Free energy of the Blume–Capel model on a two-dimensional net with coordination 5, 6 and 8

The infinite net has sites A, B, C and D in each cell (x,y). The bonds are A–B, A–B(0,−1), A–B(0,1), A–D, A–D(0,−1), B–B(0,1), B–C, B–C(0,−1), B–C(0,1), C–D(1,0), C–D(1,−1), D–D(0,1) and their translates, where a bare letter means cell 0. Each site has a spin σ = +1, 0 or −1. The Boltzmann weight has a factor (4/5)^(σᵢσⱼ) for each bond and (1/3)^(σᵢ²) for each site. Z sums these weights on a box of N sites with free boundaries. Bound p = lim (ln Z)/N, which is −βf per site.

Bounds are rounded outwards (lower ones down, upper ones up). Gaps and percentages come from the printed numbers.

Give the states +, 0, − independent probabilities (1/5, 3/5, 1/5) on every site. By Gibbs–Bogoliubov, p is at least any state's entropy plus its mean log weight, here 0.9503 + (2/5) ln(1/3), so p ≥ 0.5108.

Order the sites by y, then x, then letter, and write the weight as a product of one factor W per site, which depends on that site and on a few earlier ones, its shield. Summing over the last site turns its W into a number R(shield), and so on backwards, so each site multiplies Z by between min R and max R. Moving a positive factor from some sites in one W to their translates in another leaves p unchanged, and can make R more even. Each site is numbered 0, and its shield 1, 2, … is the first k of its list, but always includes those before the semicolon, with which it interacts.
A: D(0,−1), B(0,−1); A(0,−1), C(0,−1), C(−1,0), D(1,−1), B(−1,0)
B: A, C(0,−1), B(0,−1), A(0,−1); D(1,−1), C(−1,0), D(0,−1)
C: B, D(1,−1), B(0,−1); A, B(1,−1), A(1,−1), C(1,−1)
D: A, C(−1,0), D(0,−1); B, B(−1,0), C, A(−1,0)
Shield states are listed up to reversing all spins.

With nothing moved, only the sites that interact with site 0 matter.
A: W = (4/5)^(σ₀σ₁ + σ₀σ₂) · (1/3)^(σ₀²), so R(++) = 0.213 + 1 + 0.521 = 1.734, R(+0) = R(0+) = 0.2667 + 1 + 0.4167 ≈ 1.683, R(+−) = R(00) = 2×0.3333 + 1 ≈ 1.667.
B: W = (4/5)^(σ₀σ₁ + σ₀σ₂ + σ₀σ₃ + σ₀σ₄) · (1/3)^(σ₀²). The 41 sums run from R(++−−) = 2×0.3333 + 1 ≈ 1.667 to R(++++) = 0.1365 + 1 + 0.8138 ≈ 1.950.
C: W = (4/5)^(σ₀σ₁ + σ₀σ₂ + σ₀σ₃) · (1/3)^(σ₀²), so R(+++) = 0.171 + 1 + 0.651 = 1.822, R(++0) = R(+0+) = R(0++) = 0.213 + 1 + 0.521 = 1.734, R(+0−) = R(+−0) = R(0+−) = R(000) = 2×0.3333 + 1 ≈ 1.667, and otherwise R = 1.683.
D: W = (4/5)^(σ₀σ₁ + σ₀σ₂ + σ₀σ₃) · (1/3)^(σ₀²), so R(+++) = 0.171 + 1 + 0.651 = 1.822, R(++0) = R(+0+) = R(0++) = 0.213 + 1 + 0.521 = 1.734, R(+0−) = R(+−0) = R(0+−) = R(000) = 2×0.3333 + 1 ≈ 1.667, and otherwise R = 1.683.
Hence, rounding outwards, 1.666 × 1.666 × 1.666 × 1.666 ≤ e^(4p) ≤ 1.735 × 1.951 × 1.822 × 1.822, and 0.510 ≤ p ≤ 0.605.

At k = 2, move factors from 1,3 of B to 0,2 of A; 3,4 of B to 0,1 of B; 2,3 of B to 0,1 of C; 1,3 of D to 0,1 of A and 2,3 of D to 0,2 of C.
A: W = (4/5)^(σ₀σ₁ + σ₀σ₂) · (1/3)^(σ₀²) · (69/68)^(σ₀σ₂) · (53/52)^(σ₀σ₁), so R(++) = 0.2206 + 1 + 0.5036 ≈ 1.724, R(+0) = 0.272 + 1 + 0.409 = 1.681, R(+−) = 0.335 + 1 + 0.332 = 1.667, R(0+) = 0.2706 + 1 + 0.4106 ≈ 1.681, R(00) = 2×0.3333 + 1 ≈ 1.667.
B: W = (4/5)^(σ₀σ₁ + σ₀σ₂ + σ₀σ₃ + σ₀σ₄) · (1/3)^(σ₀²) · (68/69)^(σ₁σ₃) · (37/36)^(σ₀σ₁ − σ₂σ₃ − σ₃σ₄). The 41 sums run from R(+0−−) = 0.423 + 0.987 + 0.256 = 1.666 to R(++−+) = 0.235 + 1.072 + 0.543 = 1.850.
C: W = (4/5)^(σ₀σ₁ + σ₀σ₂ + σ₀σ₃) · (1/3)^(σ₀²) · (37/36)^(σ₀σ₁) · (34/33)^(σ₀σ₂), so R(+++) = 0.181 + 1 + 0.615 = 1.796, R(++0) = 1.718, R(++−) = 1.676, R(+0+) = 1.726, R(+00) = 1.679, R(+0−) = 1.667, R(+−+) = 1.684, R(+−0) = 1.667, R(+−−) = 1.683, R(0++) = 1.725, R(0+0) = 1.679, R(0+−) = 1.667, R(00+) = 1.683, R(000) = 2×0.3333 + 1 ≈ 1.667.
D: W = (4/5)^(σ₀σ₁ + σ₀σ₂ + σ₀σ₃) · (1/3)^(σ₀²) · (52/53)^(σ₁σ₃) · (33/34)^(σ₂σ₃), so R(+++) = 1.735, R(++0) = 1.734, R(++−) = 0.280 + 1.050 + 0.438 = 1.768, R(+0+) = 1.701, R(+00) = R(0+0) = R(00+) = 1.683, R(+0−) = 1.699, R(+−+) = 1.702, R(+−0) = R(000) = 1.667, R(+−−) = 0.412 + 0.989 + 0.264 = 1.665, R(0++) = 1.683, R(0+−) = 1.717.
Hence, rounding outwards, 1.666 × 1.666 × 1.666 × 1.665 ≤ e^(4p) ≤ 1.725 × 1.851 × 1.796 × 1.768, and 0.510 ≤ p ≤ 0.580.

Next, arbitrary moved factors are optimized for each side separately, the lower one by a local search. The upper bound is then the Markov entropy decomposition, which replaces the entropy per site by that of a site given its shield. Gaps are relative to Δ = p − 0.3662, the gain over uniformly random states, which is 0.156 at the midpoint of the best bounds.
k | shield states | p ≥ | p ≤ | gap/Δ | time
2 | 74 | 0.513 | 0.534 | 13% | 0.2 s
3 | 83 | 0.513 | 0.531 | 12% | 0.2 s
4 | 164 | 0.5176 | 0.5268 | 5.9% | 0.3 s
5 | 488 | 0.5213 | 0.5231 | 1.2% | 0.6 s
6 | 1,460 | 0.5217 | 0.5228 | 0.71% | 3 s
7 | 4,376 | 0.52214 | 0.52233 | 0.12% | 25 s

The Bethe approximation, 0.52319, lies 0.55% of Δ above the best upper bound. At k = 5, the upper bound is 0.605 with nothing moved, 0.5515 with one-site factors and 0.5231 with pairs, as with all factors.

The local distribution that attains the k = 7 upper bound has, uncertified, ⟨σᵢσⱼ⟩ = −0.034 and ⟨σᵢ²⟩ = 0.413, against 0 and 0.400 in the product state. With the weight (1/3)^(σᵢ²) changed to w^(σᵢ²), w = 20/63 gives p ≤ 0.50245 and w = 7/20 gives p ≤ 0.54280. As p is convex in ln w, with slope ⟨σᵢ²⟩, chords to p ≥ 0.52214 prove 0.403 ≤ ⟨σᵢ²⟩ ≤ 0.424, averaged over sites.